A moment hierarchy for spins 1/2 on a deltoidal icositetrahedron

All 26 sites have spin s = 1/2. H = Σ J Sᵢ·Sⱼ over 48 bonds:
J = 1 on the path 1–2–…–19, the path 20–21–…–26, 1–18, 1–25, 2–17, 2–20, 3–8, 4–7, 4–17, 5–16, 6–11, 6–15, 7–10, 8–20, 9–21, 10–22, 12–15, 12–22, 13–23, 14–19, 14–26, 16–19, 18–26, 20–25, 21–24, 23–26
It has 6.7×10⁷ states and 48 site symmetries. Enclose its ground-state energy E₀.

Bounds are rounded outwards (lower ones down, upper ones up). Gaps and percentages come from the printed bounds.

Luttinger–Tisza. As a matrix, J + diag(μ) ⪰ 0 for μ = 3 on {1,3,5,9,11,13,19,24} and 4 on {2,4,6,7,8,10,12,14…18,20,21,22,23,25,26}. Then H + ½Σ μSᵢ² is a sum of squares, and E₀ ≥ −½Σ μ s(s+1) = −½(8×3×0.75 + 18×4×0.75) ≥ −36.000. With s² instead, unentangled states have ⟨H⟩ ≥ −12.000.

Or split H into solvable pieces and their symmetry images, and add up the minima. S(A) sums the spins on the sites A:
  S₂·S(1,3,17,20) ≥ −(1/2)×(2 + 1) = −1.5 [12 images]
So E₀ ≥ −12×1.5 = −18. Luttinger–Tisza's optimum would make S₂·S(1,3,17,20) ≈ −3.0, below its minimum.

Matrix-product states of spin 1 keeping 10, 30, 100 and 300 multiplets (13 s) certify E₀ ≤ −16.112, −16.534, −16.651 and −16.661. From below, minimize ⟨H⟩ over moments that obey ⟨O†O⟩ ≥ 0 for O in a growing span of operators, and two commutator conditions that any ground state meets. Quadratics are Sᵢ·Sⱼ, Sᵢ×Sⱼ and the symmetric traceless tensors SᵢᵃSⱼᵇ. Gaps are relative to the best trial energy, −16.661:
  the identity and the 26 spins, which is Luttinger–Tisza with the best μ (17 moments, <0.1 s): E₀ ≥ −36.000, gap 116%
  + quadratics on the 48 bonds (103 moments, 0.1 s): E₀ ≥ −17.467, gap 4.8%
  + quadratics on 132 pairs within distance 2 (515 moments, 0.6 s): E₀ ≥ −17.154, gap 3.0%
  + quadratics on all 325 pairs (1104 moments, 6 s): E₀ ≥ −16.990, gap 2.0%
  + ⟨[H, Sᵢ·Sⱼ×Sₖ]⟩ = 0 (1104 moments, 6 s): E₀ ≥ −16.970, gap 1.9%
  + ⟨[O†, [H, O]]⟩ ≥ 0 (1104 moments, 16 s): E₀ ≥ −16.869, gap 1.2%
  + Sᵢ(Sⱼ·Sₖ) and Sᵢ·Sⱼ×Sₖ on connected sites (3157 moments, 43 s): E₀ ≥ −16.732, gap 0.43%
So −0.6436 ≤ E₀/26 ≤ −0.6408. Entanglement gains at least −12 + 16.661 = 4.661, and the enclosure's width, 0.071, is 1.5% of that.

The quadratics gain 19.01 in reaching −16.990. That bound falls to −17.011 (under 1% of the gain lost) without Sᵢ·Sⱼ, falls to −17.011 (under 1% of the gain lost) without Sᵢ×Sⱼ and falls to −16.995 (under 1% of the gain lost) without the tensors.

Uncertified mean ⟨Sᵢ·Sⱼ⟩ in the last relaxation (trial state in brackets), for 216 of the 325 pairs:
  distance 1: −0.364 (−0.363) on 24 pairs like 1–2, −0.333 (−0.332) on 24 pairs like 2–17
  distance 2: 0.194 (0.195) on 12 pairs like 1–3, 0.215 (0.215) on 24 pairs like 1–17, 0.203 (0.202) on 24 pairs like 2–4, 0.172 (0.173) on 12 pairs like 2–16, 0.187 (0.187) on 12 pairs like 7–15
  distance 3: −0.174 (−0.176) on 48 pairs like 1–4
  distance 4: 0.161 (0.163) on 12 pairs like 1–5
  distance 5: −0.146 (−0.150) on 24 pairs like 1–6
The pieces' gap of 8.0% arises as the trial state's unrounded correlations give S₂·S(1,3,17,20) ≈ −1.39 against −1.5.

With ⟨H⟩ at most the trial energy, quadratics and commutators certify that in any ground state ⟨Sᵢ·Sⱼ⟩, averaged over the 24 pairs like 2–17, is in [−0.345, −0.318], below the unentangled limit −0.25. Likewise 1 ≤ S(S+1) ≤ 3.6, so the total spin is 1. As no loop is frustrated, Lieb–Mattis agrees.